Is there a gap in a chain of 3 species with biased exchange?

Each site of an infinite chain has the states |0⟩, |1⟩, |2⟩, and H = Σhᵢ, where hᵢ acts on 2 consecutive sites as P₁ + P₂ + P₃, with orthogonal projectors on
P₁: 2|01⟩ − 3|10⟩
P₂: |02⟩ − 3|20⟩
P₃: |22⟩
Bound Δ, the infimum of the positive spectrum over all finite defects and domain walls between zero-energy states.

All bounds are rounded outwards (lower ones down, upper ones up). The percentage after “at least” comes from the printed bounds, and is rounded down.

The moves conserve the counts N(1) and N(2). Up to period 3, the repeating patterns on which no term acts are 0, 1, 12 and 112.

Upper bounds. H maps a finite defect in such patterns only to other shapes and positions of it, and any positive level among these is at least Δ (z is the Bloch phase per step, tried at ±1). A search of hundreds of defects for low levels gave these examples:
- …000 2 000… only hops, in steps of 1. On it 10H = 10 − 3z − 3z⁻¹. At z = 1 this is 2/5.
- …1212 0 1212… and …2121 0 2121… form a closed class, which travels in steps of 2. On it 130H = [[157,−39−60z⁻¹], [−39−60z,103]]. At z = 1 the lowest level is (130 − 9√130)/130 ≤ 0.2107.
- …000 1 000… only hops, in steps of 1. On it 13H = 13 − 6z − 6z⁻¹. At z = 1 this is 1/13.

On 3 sites, h₁+h₂ splits the strings on which it acts into connected classes:
001 010 100 (and 1 more with this spectrum): [[4,−6,0], [−6,13,−6], [0,−6,9]]/13, eigenvalues 0, 7/13, 19/13
002 020 200: [[1,−3,0], [−3,10,−3], [0,−3,9]]/10, eigenvalues 0, 7/10, 13/10
012 102 120: [[40,−60,0], [−60,103,−39], [0,−39,117]]/130, characteristic polynomial x(130x² − 260x + 121), eigenvalues 0, 0.737, 1.26
021 201 210: [[13,−39,0], [−39,157,−60], [0,−60,90]]/130, characteristic polynomial x(65x² − 130x + 47), eigenvalues 0, (65 − 3√130)/65, (65 + 3√130)/65
022 202 220: [[11,−3,0], [−3,10,−3], [0,−3,19]]/10, eigenvalues 7/10, 13/10, 2
122 (and 1 more with this spectrum): 1
222: 2

Lower bounds. Let εₘ be the least nonzero level of m consecutive terms with open ends. Terms more than 1 apart commute, so their products are ≥ 0, and ‖h‖ ≤ 1. Squaring the block and adding its translates, as Knabe did, then gives Δ ≥ (mεₘ − 1)/(m − 1), which no length below makes positive. Gosset and Mozgunov's weights j(m + 1 − j) on the terms give (ε₇ − 1/12) at m = 7. A semidefinite program also finds a γ for which H² − γH splits into positive m-term pieces and positive distant products, so Δ ≥ γ.
m | largest matrix | εₘ ≥ | in the class of | Gosset–Mozgunov | unknowns in the program | γ | seconds
2 | 3 | 0.4737 | 021 | none | 3 | 0.0769230 | 0.02
3 | 6 | 0.3000 | 0211 | none | – | not run | 0.01
4 | 10 | 0.2218 | 02111 | 0.0259 | – | not run | 0.02
5 | 20 | 0.1793 | 021111 | 0.0398 | – | not run | 0.06
6 | 35 | 0.1535 | 0211111 | 0.0480 | – | not run | 0.1
7 | 70 | 0.1365 | 02111111 | 0.0531 | – | not run | 0.4

A short certificate, checked exactly, is M = {h₁,h₂} + ΣᵢΣ_P aᵢ(P) Pᵢ ≥ 0, where h = ΣP:
projector | a₁, a₂ | 1 − Σa
P₁ | 6/13, 6/13 | 1/13
P₂ | 2/3, 10/39 | 1/13
P₃ | 1/2, 11/26 | 1/13
The anticommutators have total weight 1 at distance 1, as in H², and farther terms commute and have products ≥ 0. So the translates of M add up to at most H² − (1/13)H, and Δ ≥ 1/13. On each class of connected states on which a term acts, M is
001 010 100 (and 1 more with this spectrum): [[24,−60,36], [−60,150,−90], [36,−90,54]]/169, eigenvalues 0 (×2), 228/169
002 020 200: [[100,−417,351], [−417,1862,−1833], [351,−1833,2340]]/3900, eigenvalues 0, 0.0714, 1.03
012 102 120: [[720,−1314,702], [−1314,2452,−1443], [702,−1443,1170]]/5070, eigenvalues 0, 0.0572, 0.799
021 201 210: [[169,−741,351], [−741,3285,−1593], [351,−1593,810]]/2535, characteristic polynomial x(12675x² − 21320x + 282), eigenvalues 0, 0.0133, 1.67
022 202 220: [[2690,−2067,351], [−2067,3142,−2523], [351,−2523,9870]]/3900, eigenvalues 0.152, 1.10, 2.78
122: 11/26
221: 1/2
222: 38/13

The certificate meets the last defect's level, so Δ = 1/13 exactly. The level ε₇ exceeds Δ by at least 77%.